Counting the levels of the Hellmann pseudopotential

In the continuum in three dimensions, H = −½∇² + V(r) in atomic units, with V(r) = −1/r + 2e^(−r)/r. For E = −0.006, −0.01 and −0.024, limit the number N(ℓ) of levels below E with angular momentum ℓ, and the total Σ(2ℓ + 1)N(ℓ).

Limits and their constants are rounded outwards to the digits shown (lower ones down, upper ones up), before being turned into whole counts. The tables' limits and the percentages come from the printed numbers.

In t = ln r, N(ℓ) counts the levels of −d²/dt² − q below −λ², where λ = ℓ + ½ and q = r²(E − V)/0.5. At E = −0.006, q = r(2 − 0.012r − 4e^(−r)), which peaks at r ≈ 83 and vanishes at 0.697 and 167. As q ≤ 83.34 ≤ 9.5², only ℓ ≤ 8 can count (Hardy). Each nodal interval needs its own share of ∫q₊^p dt, where q₊ = max(q, 0) (Bargmann for p = 1, otherwise Glaser–Martin–Grosse–Thirring):
∫q₊ dt ≈ 163.283, times 1/2, gives N ≤ 81.65/λ
∫q₊² dt ≈ 9247.3, times 3/16, gives N ≤ 1734/λ³
∫q₊⁴ dt ≈ 4.4091×10⁷, times 945/8192, gives N ≤ 5087000/λ⁷
Solvable wells in t, with y ∝ r^b, give both limits. Morse's c + A(2y − y²) has ⌈(√A − √(λ² − c))/|b| − ½⌉ levels. A negative count means none. Interval arithmetic proves:
(a) Aimed at ℓ = 0, y = r/83 allows q ≥ −1.72 + 85(2y − y²), so N ≥ ⌈8.719 − √(λ² + 1.72)⌉.
(b) Aimed at ℓ = 6, y = r/83 allows q ≤ 2.4 + 81(2y − y²), so N ≤ ⌈8.500 − √(λ² − 2.4)⌉ for λ² > 2.4.
(c) Aimed at ℓ = 0, y = r/90 allows q ≤ 91(2y − y²), so N ≤ ⌈9.040 − λ⌉.
The table has the three integral limits that depend on λ, which are to be rounded down, and the lettered ones, which are to be rounded up. Then come the range that all the limits prove, and the true N from a validated node count.
ℓ | p=1 | p=2 | p=4 | (a) | (b) | (c) | proved | N
0 | 163.3 | 13900 | 652000000 | 7.31 | none | 8.54 | 8–9 | 8
1 | 54.5 | 514 | 298000 | 6.72 | none | 7.54 | 7–8 | 7
2 | 32.7 | 111 | 8340 | 5.89 | 6.54 | 6.54 | 6–7 | 7
3 | 23.4 | 40.5 | 791 | 4.98 | 5.37 | 5.54 | 5–6 | 6
4 | 18.2 | 19.1 | 137 | 4.03 | 4.28 | 4.54 | 5 | 5
5 | 14.9 | 10.5 | 33.5 | 3.06 | 3.23 | 3.54 | 4 | 4
6 | 12.6 | 6.32 | 10.4 | 2.08 | 2.19 | 2.54 | 3 | 3
7 | 10.9 | 4.12 | 3.82 | 1.10 | 1.17 | 1.54 | 2 | 2
8 | 9.61 | 2.83 | 1.59 | 0.11 | 0.15 | 0.54 | 1 | 1
The total, 281, is bracketed by 8 + 21 + 30 + 35 + 45 + 44 + 39 + 30 + 17 = 269 and 9 + 24 + 35 + 42 + 45 + 44 + 39 + 30 + 17 = 285. For ℓ ≤ 8, Bargmann alone allows 1421, and all the integrals 1058. Numerically, as λ rises from ½, N drops at λ ≈ 1.44, 2.60, 3.63, 4.63, 5.63, 6.63, 7.63 and 8.63. These have Σλ ≈ 40.82 and Σλ³ ≈ 1724, which are 50% and 99% of their Lieb–Thirring limits, 81.65 and 1734.

At E = −0.01, q = r(2 − 0.02r − 4e^(−r)), which peaks at r ≈ 50 and vanishes at 0.700 and 100. As q ≤ 50 ≤ 7.5², only ℓ ≤ 6 can count. The integrals are about 96.619, 3321.5 and 5713700, so N ≤ 48.31/λ, 622.8/λ³ and 659200/λ⁷.
(a) Aimed at ℓ = 0, y = r/50 allows q ≥ −1.52 + 51(2y − y²), so N ≥ ⌈6.641 − √(λ² + 1.52)⌉.
(b) Aimed at ℓ = 0, y = r/50 allows q ≤ 50(2y − y²), so N ≤ ⌈6.572 − λ⌉.
ℓ | p=1 | p=2 | p=4 | (a) | (b) | proved | N
0 | 96.7 | 4990 | 84400000 | 5.31 | 6.08 | 6–7 | 6
1 | 32.3 | 185 | 38600 | 4.69 | 5.08 | 5–6 | 5
2 | 19.4 | 39.9 | 1090 | 3.85 | 4.08 | 4–5 | 5
3 | 13.9 | 14.6 | 103 | 2.93 | 3.08 | 3–4 | 4
4 | 10.8 | 6.84 | 17.7 | 1.97 | 2.08 | 2–3 | 3
5 | 8.79 | 3.75 | 4.33 | 1.004 | 1.08 | 2 | 2
6 | 7.44 | 2.27 | 1.35 | 0.02 | 0.08 | 1 | 1
The total, 136, is bracketed by 6 + 15 + 20 + 21 + 18 + 22 + 13 = 115 and 7 + 18 + 25 + 28 + 27 + 22 + 13 = 140.

At E = −0.024, q = 2r − 0.048r² − 4r e^(−r), which peaks at r ≈ 21 and vanishes at 0.710 and 41.7. As q ≤ 20.84 ≤ 5.5², only ℓ ≤ 4 can count. The integrals are about 38.292, 567.35 and 171760, so N ≤ 19.15/λ, 106.4/λ³ and 19820/λ⁷.
(a) Aimed at ℓ = 0, y = r/21 allows q ≥ −1.57 + 22(2y − y²), so N ≥ ⌈4.190 − √(λ² + 1.57)⌉.
(b) Aimed at ℓ = 0, y = r/21 allows q ≤ 21(2y − y²), so N ≤ ⌈4.083 − λ⌉.
ℓ | p=1 | p=2 | p=4 | (a) | (b) | proved | N
0 | 38.3 | 852 | 2540000 | 2.84 | 3.59 | 3–4 | 3
1 | 12.8 | 31.6 | 1170 | 2.23 | 2.59 | 3 | 3
2 | 7.66 | 6.81 | 32.5 | 1.39 | 1.59 | 2 | 2
3 | 5.48 | 2.49 | 3.09 | 0.47 | 0.59 | 1 | 1
4 | 4.26 | 1.17 | 0.54 | −0.49 | −0.41 | 0 | 0
The total, 29, is bracketed by 3 + 9 + 10 + 7 = 29 and 4 + 9 + 10 + 7 = 30.